Seven strictly correlated electrons in a dome-shaped dot with a power-law core

In the continuous plane, seven electrons have a density ρ that is the sum of a part ∝ (1 + r²/4)⁻⁴, holding 3, and a part ∝ (1 − r²/36) for r < 6, holding 4. Pairs at distance d repel with w = 1/d. V is the least mean repulsion of any plan, a joint distribution of the 7 positions with density ρ.

Bounds on V and on integrals are rounded outwards (lower ones down, upper ones up), and percentages come from the printed numbers unless stated otherwise. The tangent's constant term is rounded down.

For a closed-form bound, project each position stereographically to a unit vector X in three dimensions, with r = 1.6 on the equator. Then 1/d = cc′/|X − X′| for c² = 3.2/(2.56 + r²). By its tangent in |X − X′|² near 1.55², 1/|X − X′| is at least 0.6991 + 0.2685 X·X′. The pair sums are squares of Σc and ΣcX less self-terms, and a mean square is at least the squared mean. With ∫ρc ≥ 4.910, ∫ρc² ≤ 3.900 and |∫ρcX| ≥ 0.49, this gives V ≥ ½[0.6991(4.910² − 3.900) + 0.2685(0.49² − 3.900)] ≥ 6.57.

Upper bounds. The mean number N(r) within r is 1, 2, … at r = 0.706, 1.14, 1.68, 2.42, 3.30, 4.26. Cut ρ into 1400 thin annuli of equal weight, deal them into 200 equally likely configurations, optimize each one's angles and rotate it at random. Placing electrons at N(r) = t, 1 + t, 2 + t, … for 0 < t < 1 gives V ≤ 6.9537, the zigzag t, 2 − t, 2 + t, 4 − t, 4 + t, … gives 6.8819, and annealing the deal gives 6.8704 (4 s).

Lower bounds. Suppose w ≥ g = u(r) + u(r′) + Σ_{l≤L} K_l(r, r′) cos lθ at all radii and mutual angles θ, where each kernel K_l is positive semidefinite. Summed over all pairs and self-pairs, its term is a sum of squared multipole moments, which average at least those of ρ (zero for l > 0). So V ≥ 6∫ρu + ½∬ρρK₀ − ½Σ∫ρK_l(r, r). A semidefinite program finds g in 18 radial splines, and interval arithmetic checks it everywhere, lowering it slightly where needed. Gaps to the best plan are relative to its repulsion:
L | unknowns | V ≥ | gap | time | g at r = r′ = 2
0 | 171 | 5.6282 | 18% | 6 s | 0.250
1 | 342 | 6.6687 | 2.9% | 10 s | 0.345 + 0.118 cos θ
2 | 513 | 6.8388 | 0.46% | 11 s | 0.394 + 0.184 cos θ + 0.040 cos 2θ
3 | 684 | 6.8580 | 0.18% | 14 s | 0.410 + 0.207 cos θ + 0.056 cos 2θ + 0.010 cos 3θ
4 | 855 | 6.8590 | 0.17% | 18 s | 0.410 + 0.207 cos θ + 0.057 cos 2θ + 0.010 cos 3θ
Terms of g under 0.0005 in size are left out.

So 6.8590 ≤ V ≤ 6.8704. What follows is uncertified. In the best plan, multipole fluctuations account for 4% of the unrounded gap (l = 0), 15% (l = 1), 9% (l = 2), 6% (l = 3) and 2% (l = 4). The rest is any other l, w − g on the plan's pairs, and discretization.

The bound's derivative approximates the Kantorovich potential v = δV/δρ; a trap −v would balance the repulsion. The last three columns are averages over the best plan, for an electron at r and for the count within r:
r | N(r) | ρ | v − v(5.3) | r² × outward force | distance to nearest neighbour | count's variance
0.29 | 0.20 | 0.73 | 2.42 | 0.04 | 1.4 | 0.16
0.52 | 0.59 | 0.62 | 2.29 | 0.17 | 1.3 | 0.24
0.81 | 1.24 | 0.46 | 2.07 | 0.51 | 1.3 | 0.18
1.1 | 1.91 | 0.32 | 1.84 | 0.98 | 1.4 | 0.28
1.4 | 2.52 | 0.21 | 1.60 | 1.50 | 1.6 | 0.32
1.8 | 3.18 | 0.13 | 1.31 | 2.18 | 1.7 | 0.18
2.3 | 3.85 | 0.085 | 0.997 | 3.00 | 2.2 | 0.43
2.8 | 4.44 | 0.065 | 0.744 | 3.61 | 2.4 | 0.25
3.4 | 5.11 | 0.051 | 0.501 | 4.18 | 2.7 | 0.09
4 | 5.74 | 0.040 | 0.307 | 4.71 | 3.3 | 0.28
4.7 | 6.39 | 0.028 | 0.127 | 5.09 | 3.6 | 0.51
5.3 | 6.80 | 0.016 | 0 | 5.34 | 4.0 | 0.20

How closely the rounded series for g follow w at r = r′ = 2:
θ | w | L = 1 | L = 2 | L = 4
15° | 1.915 | 0.459 | 0.606 | 0.666
30° | 0.966 | 0.447 | 0.573 | 0.618
45° | 0.653 | 0.428 | 0.524 | 0.549
60° | 0.500 | 0.404 | 0.466 | 0.475
75° | 0.411 | 0.376 | 0.407 | 0.407
90° | 0.354 | 0.345 | 0.354 | 0.353
105° | 0.315 | 0.314 | 0.312 | 0.314
120° | 0.289 | 0.286 | 0.282 | 0.288
150° | 0.259 | 0.243 | 0.255 | 0.259
180° | 0.250 | 0.227 | 0.250 | 0.250

Each program's dual is a relaxed pair distribution. In any plan 7 + 2⟨Σ_{i<j} cos lθ⟩ is a mean square, but these distributions need to keep it nonnegative only for l ≤ L:
l | L = 1 | L = 2 | L = 4 | plan
1 | 0.4 | 0.1 | 0.1 | 0.1
2 | −29 | 2.1 | 1.3 | 0.8
3 | 21 | −14 | 3 | 5
4 | 32 | 26 | 11 | 19
5 | −10 | −3 | 13 | 6
6 | −4 | 17 | 2.1 | 2.9

Some of the plan's configurations, as radii and angles from the outermost, with their repulsion before rounding:
5.5 at 0°, 4.8 at 125°, 2.0 at 214°, 2.0 at 298°, 1.5 at 35°, 1.2 at 128°, 0.21 at 278°: repulsion 6.75
4.3 at 0°, 4.0 at 91°, 2.9 at 237°, 1.9 at 156°, 1.5 at 313°, 1.0 at 55°, 0.36 at 217°: repulsion 6.93
4.6 at 0°, 4.0 at 96°, 2.5 at 193°, 2.5 at 281°, 1.1 at 12°, 1.0 at 116°, 0.47 at 247°: repulsion 6.92
4.3 at 0°, 3.7 at 92°, 2.7 at 277°, 2.6 at 188°, 1.1 at 6°, 0.94 at 113°, 0.57 at 244°: repulsion 6.93
4.8 at 0°, 3.4 at 91°, 3.1 at 270°, 2.3 at 181°, 1.2 at 0°, 0.75 at 107°, 0.66 at 250°: repulsion 6.88